An electron in a hard sphere with a field gradient and a magnetic field

In atomic units and without spin, H = ½(p + A)² + 5(2z² − x² − y²), with A = 2(−y, x, 0), in the continuum ball r < 1, with ψ = 0 at its wall. Enclose E, the lowest level with L_z = −1 and odd parity in z. Levels are counted within that sector.

Bounds are rounded outwards (lower ones and floors down, upper ones up). Gaps come from the printed numbers.

Split off U = 5(2z² − x² − y²) + 2(x² + y²), which is at least −5 in the ball. The rest, including 2L_z, separates, and local energies bound its first levels:
level | orbital | at least | with U = −5
1 | 3d | 14.60 | 9.60
2 | 5g | 31.47 | 26.47
3 | 4d | 39.35 | 34.35

Try f = r²(1 − r)Y(2, −1), where Y(ℓ, m) are normalized spherical harmonics with Condon–Shortley signs.
  (2z² − x² − y²)Y(2, −1) = r²[(2/7)Y(2, −1) + (2√6/7)Y(4, −1)], and ⟨r²⟩ = 28/55.
  (x² + y²)Y(2, −1) = r²[(4/7)Y(2, −1) − (2√6/21)Y(4, −1)], and ⟨r²⟩ = 28/55.
With ⟨½p²⟩ = 18, E ≤ 18 − 2 + 8/11 + 32/55 ≤ 17.31, and the variance is 139.4. Temple's bound E ≥ ⟨H⟩ − variance/(ρ − ⟨H⟩) needs a floor ρ under level 2 but above ⟨H⟩, and 26.47 is one.

To raise it, replace U by sU − 5(1 − s), so that every level rises with s. A floor ρ for one level then stays valid at larger s. There, each negative root of (H − ρ)v = μ(H − ρ)²v in a basis gives a floor ρ + 1/μ for one of the levels below (Lehmann). With 56 polynomials, and each s chosen beforehand from their Ritz values:
s | floor used | new floors, from level 1 | seconds, given the matrices
1 | 34.35 for level 3 | 15.61, 33.05 | 0.004
With ρ = 33.05 as the floor for level 2, the single function f gives E ≥ 17.309 − 139.4/15.74 ≥ 8.4. Four orthogonal functions, each normalized, do better:
function | row of H | row of H² | coefficient
r²(1 − r)Y(2, −1) | 17.309, 6.987, 1.644, 0 | 439.007, 829.531, 101.995, 47.616 | 100
r²(1 − r)(r − 7/10)Y(2, −1) | 6.987, 47.351, 1.020, 1.260 | 829.531, 3940.656, 130.712, 226.675 | −23
r⁴(1 − r)Y(4, −1) | 1.644, 1.020, 39.041, 18.045 | 101.995, 130.712, 2414.261, 4448.531 | −4
r⁴(1 − r)(r − 11/14)Y(4, −1) | 0, 1.260, 18.045, 89.305 | 47.616, 226.675, 4448.531, 16472.145 | 1
That mixture has ⟨H⟩ ≈ 165382.6/10546 ≈ 15.682, ⟨H²⟩ ≈ 2619897.655/10546 ≈ 248.426 and variance 2.50, so 15.53 ≤ E ≤ 15.69.

Lehmann's lower bound is Temple's for the best mixture. Here it and Ritz's upper bound use polynomials in r, x, y and z that vanish at the wall, and Δ ≈ 17.4 is the distance to level 2.
degree | functions | Lehmann from 26.47 | Lehmann from 33.05 | Ritz | gap/Δ | seconds, given the matrices
3 | 1 | 2 | 8.4 | 17.4 | 0.52 | 0.004
4 | 2 | 15.39 | 15.53 | 15.77 | 0.014 | 0.004
5 | 4 | 15.44 | 15.55 | 15.66 | 0.0063 | 0.004
6 | 6 | 15.6109 | 15.6145 | 15.6158 | 7.5e-5 | 0.005
7 | 9 | 15.6123 | 15.61461 | 15.61535 | 4.3e-5 | 0.004
9 | 16 | 15.615067 | 15.6150730 | 15.6150787 | 3.3e-7 | 0.004

The best function has ⟨2z² − x² − y²⟩ ≈ 0.0721 (f has 0.145) and ⟨x² + y²⟩ ≈ 0.265 (f has 0.291), and its largest weights are 0.9935 on Y(2, −1), 0.0064 on Y(4, −1) and 1.3e-5 on Y(6, −1) (uncertified).

Scaling the applied fields:
factor | steps in s | level 2's floor before | after | lower | upper
0.1 | 0 | 32.77 | 32.77 | 16.4748 | 16.4749
0.3 | 1 | 31.37 | 33.26 | 16.2284 | 16.2285
0.7 | 1 | 28.57 | 33.09 | 15.8279 | 15.8280
1 | 1 | 26.47 | 33.05 | 15.6150 | 15.6151
1.3 | 1 | 24.37 | 31.82 | 15.4823 | 15.4825